Quantum Max Cut on a ring of 7 with one edge capped

On 8 qubits, hᵢⱼ = (1 − SWAPᵢⱼ)/2 projects on a singlet. Bound the top eigenvalue λ of Σ hᵢⱼ over the 9 edges 1–2, 1–7, 1–8, 2–3, 2–8, 3–4, 4–5, 5–6, 6–7.

Bounds are rounded outwards (lower ones down, upper ones up). Percentages come from the printed bounds, and the share of λ that the matching achieves is rounded down.

Any state's score bounds λ from below. A maximum cut, {1,2,4,6} | {3,5,7,8}, misses 1–2, and scores 8/2 as a product state. Singlets on the matching 1–8, 2–3, 4–5, 6–7 leave 1/4 on the other edges, and score 4 + 5/4 = 5.25.

From above, a star of d edges has Σh ≤ (d+1)/2, so the positive parts of 2⟨h⟩ − 1 form a fractional matching. Its dual, yᵢ + yⱼ ≥ 1 with y = 1/2 on every vertex, gives λ ≤ (9 + 4)/2 = 6.5.

Squares of Hermitian operators are nonnegative, and expand by h² = h and {hᵢⱼ, hᵢₖ} = (hᵢⱼ + hᵢₖ − hⱼₖ)/2. Images are under (1 2)(3 7)(4 6).
  (3 − 2(h₄₅ + h₅₆))² = 9 − 6(h₄₅ + h₅₆) − 2h₄₆, weight 1
  (3 − 2(h₁₇ + h₆₇))² = 9 − 6(h₁₇ + h₆₇) − 2h₁₆, weight 1, 2 images
  (3 − 2(h₁₂ + h₁₈ + h₂₈))² = 9 − 6(h₁₂ + h₁₈ + h₂₈), weight 1
The weighted sum is ≥ 0, with constant 9 + 2×9 + 9 = 36. Dropping non-edges, each coefficient of −h should reach 6:
  1–2: 6
  1–7, 2–3: 6
  1–8, 2–8: 6
  3–4, 6–7: 6
  4–5, 5–6: 6
So λ ≤ 36/6 = 6.

Diagonalization certifies 5.73737 ≤ λ ≤ 5.73738. Measured from the lower end, the stars are 13% off and these squares 4.6%. At level k of a hierarchy, a semidefinite program finds the best sum of squares of degree-k polynomials in Paulis or swaps:
  Pauli level 1 (16 moments): λ ≤ 7.6582, 33% off
  swap level 1 (127 moments): λ ≤ 5.7855, 0.84% off
  Pauli level 2 (127 moments): λ ≤ 5.7406, 0.056% off
  swap level 1 plus products of two edges (247 moments, 0.1 s): λ ≤ 5.73738, <0.001% off

Uncertified ⟨h⟩ at swap level 1 (in brackets, the top eigenstate), for one edge of each symmetry class: 0.20 (0.13) on 1–2, 0.76 (0.76) on 1–7, 0.64 (0.66) on 1–8, 0.68 (0.67) on 3–4, 0.72 (0.71) on 4–5. The relaxation puts 7.519 on the 21 pairs within {1…7}, where a total spin ≥ 1/2 allows (7 − 1)(7 + 3)/8 = 7.5. That constraint alone gives 5.7852, closing 1% of the gap.

Total spin 4 scores 0. For each lower total spin S, the top eigenvalue, and its bound from swap level 1 with ⟨hS²⟩ = S(S+1)⟨h⟩ imposed:
  S = 3, irrep [7,1], dimension 8 − 1 = 7: x/2 ≈ 2.241, where x³ − 8x² + 18x − 10 = 0; bound 2.250
  S = 2, irrep [6,2], dimension 28 − 8 = 20: 3.982; bound 4.203
  S = 1, irrep [5,3], dimension 56 − 28 = 28: 5.271; bound 5.440
  S = 0, irrep [4,4], dimension 70 − 56 = 14: 5.737; bound 5.759
Only S = 0 has a bound reaching λ.

By the printed squares alone, the matching achieves 5.25/6 ≥ 87.5% of λ.